Critical couplings of the tail 1/r⁶ − 1/r¹² outside a hard core, from Birman–Schwinger traces

In the continuum in three dimensions, H = −∇² − g v(r) (ħ = 1, mass ½), with v(r) = 1/r⁶ − 1/r¹² outside a hard core at r = 1, where the wavefunction vanishes. Bound states with ℓ = 0 appear at couplings g₁ < g₂ < …. Bound the first two from the sums Tₙ = Σⱼ gⱼ⁻ⁿ, then repeat for ℓ = 1 and for ℓ = 2.

Bounds are rounded outwards (lower ones down, upper ones up). Percentages come from the printed numbers.

At zero energy the decaying radial function is f/r, with f″ = −g v f and f(∞) = 1. It fits the core when the Jost function D(g) = f(1) vanishes. In f = Σ(−g)ⁿfₙ, with f₀ = 1, the step from v fₙ to fₙ₊₁ turns r^(−p) into r^(2−p)/((p − 2)(p − 1)). With D = Σ(−g)ⁿdₙ:

v f₀ = 1/r⁶ − 1/r¹²
f₁ = 1/(20r⁴) − 1/(110r¹⁰)
d₁ = 1/20 − 1/110 = 9/220 ≈ 0.04090909
v f₁ = 1/(20r¹⁰) − 13/(220r¹⁶) + 1/(110r²²)
f₂ = 1/(1440r⁸) − 13/(46200r¹⁴) + 1/(46200r²⁰)
d₂ = 1/1440 − 13/46200 + 1/46200 = 241/554400 ≈ 0.0004347042
d₃ ≈ 2.080040×10⁻⁶, d₄ ≈ 5.635677×10⁻⁹, d₅ ≈ 9.811513×10⁻¹², d₆ ≈ 1.189393×10⁻¹⁴

Decimals are shown rounded, and later steps use unrounded values. D is the determinant Π(1 − g/gⱼ) of a positive kernel, so T₁ = d₁, T₂ = d₁T₁ − 2d₂, and so on by Newton's identities:

T₂ = 81/48400 − 241/277200 = 613/762300 ≈ 0.0008041453
T₃ = 613/18634000 − 241/13552000 + 1135267/181930320000 ≈ 0.00002135362
T₄ ≈ 8.735573×10⁻⁷ − 3.495653×10⁻⁷ + 8.509254×10⁻⁸ − 2.254271×10⁻⁸ ≈ 5.865418×10⁻⁷
T₅ ≈ 1.620354×10⁻⁸, T₆ ≈ 4.481145×10⁻¹⁰

Positivity means Tₙ^(−1/n) < g₁ < Tₙ₋₁/Tₙ. By Bonferroni's inequalities, the first zero of D cut off at order n is a lower bound for odd n and an upper one for even n. A validated node count gives 36.1498555 < g₁ < 36.1498556, and brackets give each printed bound's relative error, from the middle of that interval.

n | Tₙ^(−1/n) | Tₙ₋₁/Tₙ | zero at order n
1 | 24.4 (33%) | none | 24.4 (33%)
2 | 35.26 (2.5%) | 50.9 (41%) | none
3 | 36.04 (0.30%) | 37.7 (4.3%) | 35.64 (1.4%)
4 | 36.134 (0.044%) | 36.41 (0.72%) | 36.185 (0.097%)
5 | 36.1474 (0.0068%) | 36.199 (0.14%) | 36.1483 (0.0043%)
6 | 36.14946 (0.0011%) | 36.1594 (0.026%) | 36.149906 (0.00014%)

Four traces also define a 2×2 Ritz problem, (T₁ − gT₂)(T₃ − gT₄) = (T₂ − gT₃)², or g² − 434.9584g + 14464.09 = 0. Its roots G₁ ≈ 36.2801 and G₂ ≈ 398.68 give g₁ ≤ 36.29, 1.9 times closer than T₃/T₄, and g₂ ≤ 399. Taking G₂⁻⁴ ≈ 3.96×10⁻¹¹ out of T₄ raises that trace's bound from 36.13476 to g₁ ≥ 36.13537, which removes 4.0% of its error. Taking G₁⁻² ≈ 0.00075974 out of T₂ gives g₂ ≥ 150, which is 17% below the node count's g₂ ≈ 180.22.

For ℓ = 1, the divisor is (p − 2)(p + 1):
v f₀ = 1/r⁶ − 1/r¹²
f₁ = 1/(28r⁴) − 1/(130r¹⁰)
d₁ = 1/28 − 1/130 = 51/1820 ≈ 0.02802198
v f₁ = 1/(28r¹⁰) − 79/(1820r¹⁶) + 1/(130r²²)
f₂ = 1/(2464r⁸) − 79/(433160r¹⁴) + 1/(59800r²⁰)
d₂ = 1/2464 − 79/433160 + 1/59800 = 526437/2191789600 ≈ 0.0002401859
d₃ ≈ 9.889060×10⁻⁷, d₄ ≈ 2.386876×10⁻⁹
T₂ = 2601/3312400 − 526437/1095894800 = 31023/101761660 ≈ 0.0003048594
T₃ = 93069/10894483600 − 1579311/234650416000 + 910339/306850544000 = 8851/1852062212 ≈ 4.778997×10⁻⁶
T₄ ≈ 1.33916953×10⁻⁷ − 7.3222939×10⁻⁸ + 2.7711101×10⁻⁸ − 9.547506×10⁻⁹ ≈ 7.885761×10⁻⁸
Then g² − 626.4809g + 34100.59 = 0, so 59.676 ≤ g₁ ≤ 60.23 and, from T₂, 185 ≤ g₂ ≤ 567.

For ℓ = 2, the divisor is (p − 2)(p + 3):
v f₀ = 1/r⁶ − 1/r¹²
f₁ = 1/(36r⁴) − 1/(150r¹⁰)
d₁ = 1/36 − 1/150 = 19/900 ≈ 0.02111111
v f₁ = 1/(36r¹⁰) − 31/(900r¹⁶) + 1/(150r²²)
f₂ = 1/(3744r⁸) − 31/(239400r¹⁴) + 1/(75000r²⁰)
d₂ = 1/3744 − 31/239400 + 1/75000 = 26097/172900000 ≈ 0.0001509370
d₃ ≈ 5.438591×10⁻⁷, d₄ ≈ 1.181346×10⁻⁹
T₂ = 361/810000 − 26097/86450000 = 251747/1750612500 ≈ 0.0001438051
T₃ = 251747/82923750000 − 8699/2730000000 + 8636567899/5293385370000000 ≈ 1.481016×10⁻⁶
T₄ ≈ 3.126589×10⁻⁸ − 2.170550×10⁻⁸ + 1.148147×10⁻⁸ − 4.725386×10⁻⁹ ≈ 1.631647×10⁻⁸
Then g² − 859.4454g + 69196.77 = 0, so 88.48 ≤ g₁ ≤ 90.0 and, from T₂, 222 ≤ g₂ ≤ 770.

In these two cases node counts give g₁ ≈ 59.743 and 88.688, and g₂ ≈ 231.86 and 288.88, so g₂/g₁ goes from 4.99 to 3.88 and 3.26. Bargmann's 1/T₁ now falls short of g₁ by 40% and 47%, and T₂^(−1/2) by 4.1% and 6.0%. Since 90.0 < 150, the first ℓ = 2 level binds before the second ℓ = 0 level.